Temple and Schur bounds for V₄ as a butterfly

All 4 sites are V⁴⁺ (s = 1/2). H = Σ J Sᵢ·Sⱼ over 5 bonds (model values, cm⁻¹):
J = 220 on 1–3
J = 200 on 2–3, 2–4
J = 180 on 1–4
J = 40 on 1–2
Bound E(S), the lowest energy of total spin S, and find the ground state's spin.

Bounds are rounded outwards (lower ones down, upper ones up), and the terms of Schur's sum are rounded up. Errors and differences come from the printed numbers.

With S(…) summing spins, H is H₀ = 40 S₁·S₂ + 200 S(1,2)·S(3,4) plus V = 20 S₁·S₃ − 20 S₁·S₄. If S(1,2) and S(3,4) have spins a and b, H₀ has Kambe's levels ε = −80 a(a+1) − 100 b(b+1) + 100 S(S+1) − 30. Piece by piece,
  20 S₁·S₃ ≥ −20×(1/2)×(1/2 + 1) = −15
  −20 S₁·S₄ ≥ −20×(1/2)×(1/2) = −5
So V ≥ −15 − 5 = −20.

By Weyl, a sector's nth level is at least its nth ε − 20; ρ is this bound for n = 2. Its first Kambe state has ⟨H⟩ = η ≥ E, where each bond of V adds J × projection factors × the dot product of the groups it joins. V's squared elements w to other states follow from 6j symbols, and only nonzero ones are listed. Temple gives E ≥ η − Σw/(ρ − η) if η < ρ. The Schur complement gives E ≥ L if L < ρ and Σ w/(ε − 20 − L) ≤ η − L.

S = 1, 3 multiplets: (a, b) = (1, 1) at ε = −190, (0, 1) at −30, (1, 0) at 10.
  η = −190 + 20×(1/2)×(1/2)×(−1) − 20×(1/2)×(1/2)×(−1) = −190, and ρ = −50.
  To (1, 0) at 10: w = (20 + 20)²×1/8 = 200
  Temple: E ≥ −190 − 200/140 ≥ −191.429.
  Schur: L = −191.105 works, as 200/181.105 ≤ 1.1044 ≤ 1.105.

S = 0, 2 multiplets: (a, b) = (1, 1) at ε = −390, (0, 0) at −30.
  η = −390 + 20×(1/2)×(1/2)×(−2) − 20×(1/2)×(1/2)×(−2) = −390, and ρ = −50.
  To (0, 0) at −30: w = (20 + 20)²×3/16 = 300
  Temple: E ≥ −390 − 300/340 ≥ −390.883.
  Schur: L = −390.881 works, as 300/340.881 ≤ 0.8801 ≤ 0.881.

Diagonalization certifies −190.9982 ≤ E(1) ≤ −190.9981. Errors from that upper end, relative to η − E ≈ −190 + 190.9981 = 0.9981, with Schur and Ritz keeping the lowest Kambe states exactly:
  Weyl: ≥ −210 (1904%)
  Temple: ≥ −191.429 (43%)
  1 state: ≥ −191.105 (11%), ≤ −190 (100%)
  2 states: ≥ −191.109 (11%), ≤ −190.000 (100%)
Schur's bound holds at every size, but need not rise with it.
With the true second level, about −32.3, in place of ρ, Temple's formula would give −190 − 200/157.7 ≈ −191.268, an error of 27%.

For other spins Weyl gives E(2) ≥ 190 from (1, 1). So S = 0 is lowest, by between −190.9982 + 390 = 199.0018 and −190.9981 + 390.881 = 199.8829 cm⁻¹.